Bounds from closed walks for the attractive Hubbard model on the square lattice of staggered dimers at n = 1

Spin-½ electrons move on an infinite two-dimensional lattice with sites A and B in each cell. Each cell's bonds, with the far end's cell offset in brackets, are of three types:
  α (dimers): A–B, with t = 1
  β (between dimers): B–A(1,0), B–A(0,1), with t = 0.5
  γ (between dimers): B–A(1,1), with t = 0.5
Each site has four bonds.

  H = −Σ_bonds t T_ij + Σ_sites U d_i,

with T_ij = Σ_σ (c†_iσ c_jσ + h.c.), n_i = n_i↑ + n_i↓ and d_i = n_i↑ n_i↓. Here U = −1. There is n = 1 electron per site, and e is the ground-state energy per site. What do closed walks prove about e and ⟨d⟩?

Bounds are rounded outwards (lower ones down, upper ones up). Gaps come from the printed bounds.

The Langer–Mattis bound. The lattice is bipartite, with A on one side and B on the other, so averaging over particle–hole conjugation makes every ⟨n_iσ⟩ = ½. Then b_iσ = (2n_i,−σ − 1)c_iσ has {b, b†} = 1 and ⟨{c, b†}⟩ = 0, so c and b obey Pauli's principle as two orbitals would. Since d = (c†b + b†c)/4 + n_σ/2, H is quadratic in them apart from U/4 per site, and a level ε of the hopping matrix gives the block [[ε, −0.125], [−0.125, 0]] for each spin. Filling the negative levels gives
  e ≥ −0.25 − avg √(ε² + 0.0625),
where avg is the mean over that matrix's spectrum. The Fermi sea in a staggered potential ±Δ, averaged over its sign, has ⟨d_i⟩ = ¼ + m_i², m_i being its staggered shift of ⟨n_i↑⟩. With |U|m² ≥ 2Δm − Δ²/|U|,
  e ≤ −0.25 + Δ² − avg √(ε² + Δ²).

At wave vector k the levels solve ε² − 1.75 − 1.5 cos k₁ − 1.5 cos k₂ − cos(k₁ + k₂) − 0.5 cos(k₁ − k₂) = 0. Let w count the walks of j steps to each site, weighted by the product of their t. Then Σw², averaged over the start, is M_2j = avg ε^2j.
  From A (and likewise B), by j:
    1: 1 on B; 0.5 on B(−1,−1), B(−1,0), B(0,−1). Σw² = 1.75.
    2: 1.75 on A; 0.75 on A(−1,0), A(0,−1), A(0,1), A(1,0); 0.5 on A(−1,−1), A(1,1); 0.25 on A(−1,1), A(1,−1). Σw² = 5.9375.
    3: 2.75 on B; 2.125 on B(−1,−1), B(−1,0), B(0,−1); 1 on B(0,1), B(1,0); 0.625 on B(−2,−1), B(−1,−2), B(−1,1), B(1,−1); 0.5 on B(−2,0), B(0,−2), B(1,1); 0.25 on B(−2,−2); 0.125 on B(−2,1), B(1,−2). Σw² = 25.515625.
    4: 5.9375 on A; 3.75 on 4 sites; 2.875 on A(−1,−1), A(1,1); 2 on A(−1,1), A(1,−1); 0.8125 on 4 sites; 0.75 on 4 sites; 0.375 on 4 sites; 0.25 on A(−2,−2), A(2,2); 0.0625 on A(−2,2), A(2,−2). Σw² = 31135/256.
    5: 11.125 on B; 9.59375 on 3 sites; 5.96875 on B(0,1), B(1,0); 4.46875 on 4 sites; 3.875 on B(−2,0), B(0,−2); 3.75 on B(1,1); 2.4375 on B(−2,−2); 1.59375 on B(−2,1), B(1,−2); 1.1875 on B(0,2), B(2,0); 0.875 on B(1,2), B(2,1); 0.78125 on 4 sites; 0.59375 on B(−3,0), B(0,−3); 0.5 on B(−3,−2), B(−2,−3); 0.25 on 3 sites; 0.21875 on B(−3,1), B(1,−3); 0.125 on B(−3,−3); 0.03125 on B(−3,2), B(2,−3). Σw² ≈ 614.43.
Carried on to j = 6, this gives M_2 = 1.75, M_4 = 5.9375, M_6 = 25.515625, M_8 = 31135/256, M_10 ≈ 614.43 and M_12 ≈ 3222.6. Numbers marked ≈ are rounded from exact fractions, which the later steps use.

In x = ε², the square root has negative even derivatives and positive odd ones. So Gauss's quadrature overestimates its mean, and Radau's, with an extra node at x = 0, underestimates it.
  One Gauss node, at M_2: e ≥ −0.25 − √(1.75 + 0.0625) ≥ −1.5963.
  One Radau node, at M_4/M_2 = 95/28 with weight M_2²/M_4 = 49/95, and Δ = 0.28: −0.25 + 0.0784 − (46/95) × 0.28 − (49/95)√(95/28 + 0.0784) gives e ≤ −1.2681.
More nodes are zeros of the orthogonal polynomials P_(j+1) = εP_j − a_j P_(j−1), with a_j = 1.75, 23/14, 1203/644, 140063/110676, ≈2.0087, ≈1.1647. An equation with ≈ has rounded coefficients, and the nodes solve the exact one. Each sum is of weight × square root, and its bound is certified from unrounded values.
  Gauss, to M_6: 368x² − 1936x + 1203 = 0 at 0.71989 and 4.54098; 0.73042 × 0.88453 + 0.26958 × 2.14557 ≈ 1.22448, so e ≥ −1.4745.
  Radau, to M_8, Δ = 0.19: 4812x² − 31405x + 36392 = 0 at 1.50658 and 5.01981; 0.27491 × 0.19000 + 0.53791 × 1.24205 + 0.18718 × 2.24854 ≈ 1.14123, so e ≤ −1.3551.
  Gauss, to M_10: x³ − 8.5351x² + 18.13x − 6.5665 ≈ 0 at 0.45409, 2.67490 and 5.40611; 0.56890 × 0.71874 + 0.30715 × 1.65451 + 0.12395 × 2.33851 ≈ 1.20693, so e ≥ −1.4570.
  Radau, to M_12, Δ = 0.12: x³ − 9.6998x² + 25.732x − 15.375 ≈ 0 at 0.84103, 3.27255 and 5.58625; 0.15750 × 0.12000 + 0.50585 × 0.92489 + 0.24032 × 1.81299 + 0.09633 × 2.36657 ≈ 1.15043, so e ≤ −1.3860.
Walks of 16 steps give −1.4528 ≤ e ≤ −1.4004, and of 24 steps give −1.4512 ≤ e ≤ −1.4116, and of 32 steps give −1.4510 ≤ e ≤ −1.4146, in <0.1 s. By Radau's rule the lower formula is at most −1.4507.

Anderson's bound instead spreads one cell of H − μN over equivalent terms of an operator h on the sites A00 B00 A01 B01 A10 A11, numbered from 1, and takes its lowest level over all particle numbers. Sites are named by position, so B10 is site B of cell (1,0). The best weights, at μ = −0.5, round to
  h = −0.97 T_12 − 0.03 T_34 − 0.5 T_23 − 0.48 T_25 − 0.02 T_46 − 0.5 T_26 − 0.15 d_1 − 1.81 d_2 − 0.02 d_3 − 0.02 d_4 + 0.08 n_1 + 0.9 n_2 + 0.01 n_3 + 0.01 n_4.
With 0, 1, 2, … electrons the lowest levels are about 0.00, −0.89, −2.146, −2.166, −2.194, −2.193, −2.194, −2.190, −2.191, −2.162, −2.14, −0.89, 0.00. The proved minimum gives e ≥ [−2.1939 − 0.5 × 2]/2 ≥ −1.5970. A separate certificate, not shown, has less rounded coefficients, and its own minimum over all particle numbers gives −1.5960.
Below, U varies, and the best bounds' gap is relative to U/2 minus the upper bound.
U | Langer–Mattis | cluster | upper bound | gap
−0.25 | −1.2307 | −1.3869 | −1.2268 | 0.35%
−0.5 | −1.3000 | −1.4538 | −1.2895 | 1.0%
−1 | −1.4510 | −1.5960 | −1.4146 | 4.0%
−2 | −1.7946 | −1.9086 | −1.6713 | 18%
−4 | −2.5882 | −2.6355 | −2.4002 | 47%
The cluster is better in no row. At large |U| the two formulas tend to U/2 − 3.5/|U| and U/2 − 1.75/|U|.

Thus, at U = −1, −1.4510 ≤ e ≤ −1.4146. The lower bound comes from walks of 32 steps, by a separate certificate that is not shown. Since e is concave in U with slope ⟨d⟩, the chord to U = 0 gives ⟨d⟩ ≥ (−1.1659 + 1.4146)/1 ≥ 0.248, no better than the obvious ¼, and that to U = −2 gives ⟨d⟩ ≤ (−1.4146 + 1.7946)/1 ≤ 0.380. The bound −1.1659 at U = 0 is from the same Gauss rule. Uncertified, the lower formula's slope is 0.318, and a mean-field state with about the energy of the upper bound has 0.250.